The vertical singlet–triplet gap of carbon disulfide, by partitioning

Carbon disulfide, CS₂, is linear, in the order S–C–S along z. It has S–C = 1.56 Å. Ĥ is the Coulomb Hamiltonian of 12 electrons (26 more are frozen) in 10 orbitals: 6σg² 5σu² 2πu⁴ 2πg⁴ of Hartree–Fock (RHF) in cc-pVDZ, and the 4 virtual combinations closest to the STO-3G space. Its rounded integrals define a finite-basis problem, not the continuum one. Energies are in mEh, with totals counted from E(RHF) = −832.926 Eh. The Fock levels are 6σg −678 (83% on S), 5σu −580 (77% on S), 2πu −524 (57% on S), 2πg −372 (100% on S), 3πu 152 (56% on C), 7σg 371 (62% on S) and 6σu 696 (57% on S). Percentages are uncertified weights of orbitals on sets of like atoms and, below, of vectors in excitations i → a of the RHF determinant (only the largest are listed). The active orbitals are then relaxed to minimize the mean energy of the two states below (CASSCF), and keep their names.

Bound G = E(triplet) − E(singlet) between the lowest states of each spin in these orbitals (labels in D₂h), from growing sets of perturbatively selected configurations. Bounds are rounded outwards. Widths are taken from the printed bounds; other table entries, intermediate steps and diagnostics use unrounded values.

As an exception, the bounds on G come from the printed bounds on the two energies. The Ritz bound U is rounded up.

Each set starts from the heaviest configuration in its spin's lowest state, as found by an untimed diagonalization. The kept configurations give a Ritz bound U, with residual r. Replacing Ĥ's block among the others by anything smaller gives a lower bound, as a small Schur complement. Two choices are a flat floor q, and a scaled diagonal U + κ(D − U), with D each configuration's mean energy. The best q and κ are found from that whole block, and proved by Cholesky factorizations. For small r, the scaled bound is usually about U − e₂/κ, where e₂ = Σr²/(D − U) is the second-order correction.

The singlet (1844 ¹Ag states) starts from RHF's occupations. Its largest second-order terms are 47.4 (2πg² → 3πu²), 43.3 (2πu² → 3πu²) and 20.4 (5σu 2πu → 3πu 6σu). With a residual norm of 376.42 and q = 166, the flat bound is 84.39 − √(81.61² + 376.42²) ≈ −300.8.
kept | ms | U | ‖r‖ | q | flat bound | e₂ | κ | scaled bound | state that limits κ
1 | 1600 | 2.8 | 376 | 166 | −300.8 | 170 | 0.33 | −253.8 | 63% 2πu → 3πu
7 | 1600 | −42.4 | 302 | 214 | −251.2 | 82.0 | 0.47 | −185.1 | 78% 2πu → 3πu
29 | 1600 | −88.5 | 199 | 310 | −192.6 | 26.9 | 0.60 | −135.6 | 46% 2πg² → 3πu²
123 | 1600 | −107.9 | 105 | 726 | −123.5 | 5.54 | 0.64 | −117.6 | 8.5% 5σu² 2πu → 3πu 7σg²
327 | 1700 | −111.9 | 53.0 | 727 | −116.0 | 1.26 | 0.66 | −114.0 | 12% 2πu² 2πg² → 3πu² 7σg²
831 | 3100 | −113.09 | 14.2 | 1042 | −113.29 | 0.0763 | 0.74 | −113.21 | 13% 6σg 2πg² → 3πu² 7σg
With 327 kept, the scaled bound is 0.83 under the uncertified −113.165, and the flat one 2.8.

The triplet (2612 ³B₁u states) starts from 2πg → 3πu. Left outside is a state that is 91% 2πg → 3πu, too low for a useful κ. With a residual norm of 327.43 and q = 40, the flat bound is 86.15 − √(46.15² + 327.43²) ≈ −244.6.
kept | ms | U | ‖r‖ | q | flat bound | e₂ | κ | scaled bound | state that limits κ
1 | 3500 | 132.4 | 327 | 40 | −244.6 | – | – | – | 91% 2πg → 3πu
8 | 4600 | 102.3 | 294 | 335 | −103.6 | 80.6 | 0.47 | −36.4 | 56% 5σu → 7σg
34 | 4800 | 75.6 | 226 | 337 | −69.7 | 39.5 | 0.50 | −3.4 | 54% 5σu → 7σg
141 | 4600 | 43.5 | 123 | 339 | −34.7 | 8.98 | 0.58 | 25.9 | 50% 5σu → 7σg
441 | 4600 | 37.1 | 70.3 | 348 | −80.2 | 2.36 | 0.67 | 33.2 | 20% 5σu 2πg² → 3πu² 7σg
1180 | 7700 | 34.91 | 21.7 | 829 | 34.22 | 0.184 | 0.68 | 34.61 | 21% 5σu 2πg² → 3πu² 7σg
With 441 kept, the scaled bound is 1.5 under the uncertified 34.723, and the flat one 110. Plain U − e₂ is no bound: with 34 kept it gives 36.1, above that 34.723. Ignoring the signs outside the kept 441, as Gershgorin's discs do, would cut κ from 0.67 to −0.32.

Factorizations show that no other symmetry of either spin in this space falls below its bound. Row by row, with the better lower bound, G lies in [−247.4, 386.2], [6.0, 287.4], [85.1, 211.2], [133.8, 161.1], [145.1, 151.1] and [147.70, 148.12]. The last is [4.019, 4.031] eV, with a width of 0.28% of the uncertified |G| = 147.9 mEh. In this space the singlet is lower, as row 2 is the first to show.

Varying S–C, with new orbitals and about 45% kept:
S–C | singlet | energy | triplet | energy | G
1.40 Å | ¹Ag, 91% RHF's occupations | [−28.402, −28.324] | ³B₁u, 93% 2πg → 3πu | [143.23, 143.35] | [171.554, 171.752]
1.56 Å | ¹Ag, 89% RHF's occupations | [−113.21, −113.09] | ³B₁u, 91% 2πg → 3πu | [34.61, 34.91] | [147.70, 148.12]
1.80 Å | ¹Ag, 84% RHF's occupations | [−53.27, −52.85] | ³B₁u, 86% 2πg → 3πu | [57.5, 60.6] | [110.35, 113.87]
2.10 Å | ¹Ag, 69% RHF's occupations | [61.4, 92.0] | ³B₂g, 64% 2πg → 7σg | [121.3, 140.6] | [29.3, 79.2]
2.50 Å | ¹B₃u, 20% 2πg² → 3πu 7σg | [−80.0, 225.5] | ³B₂g, 32% 2πu 2πg → 3πu 7σg | [−86.7, 202.2] | [−312.2, 282.2]

So G falls at each step up to 2.10 Å.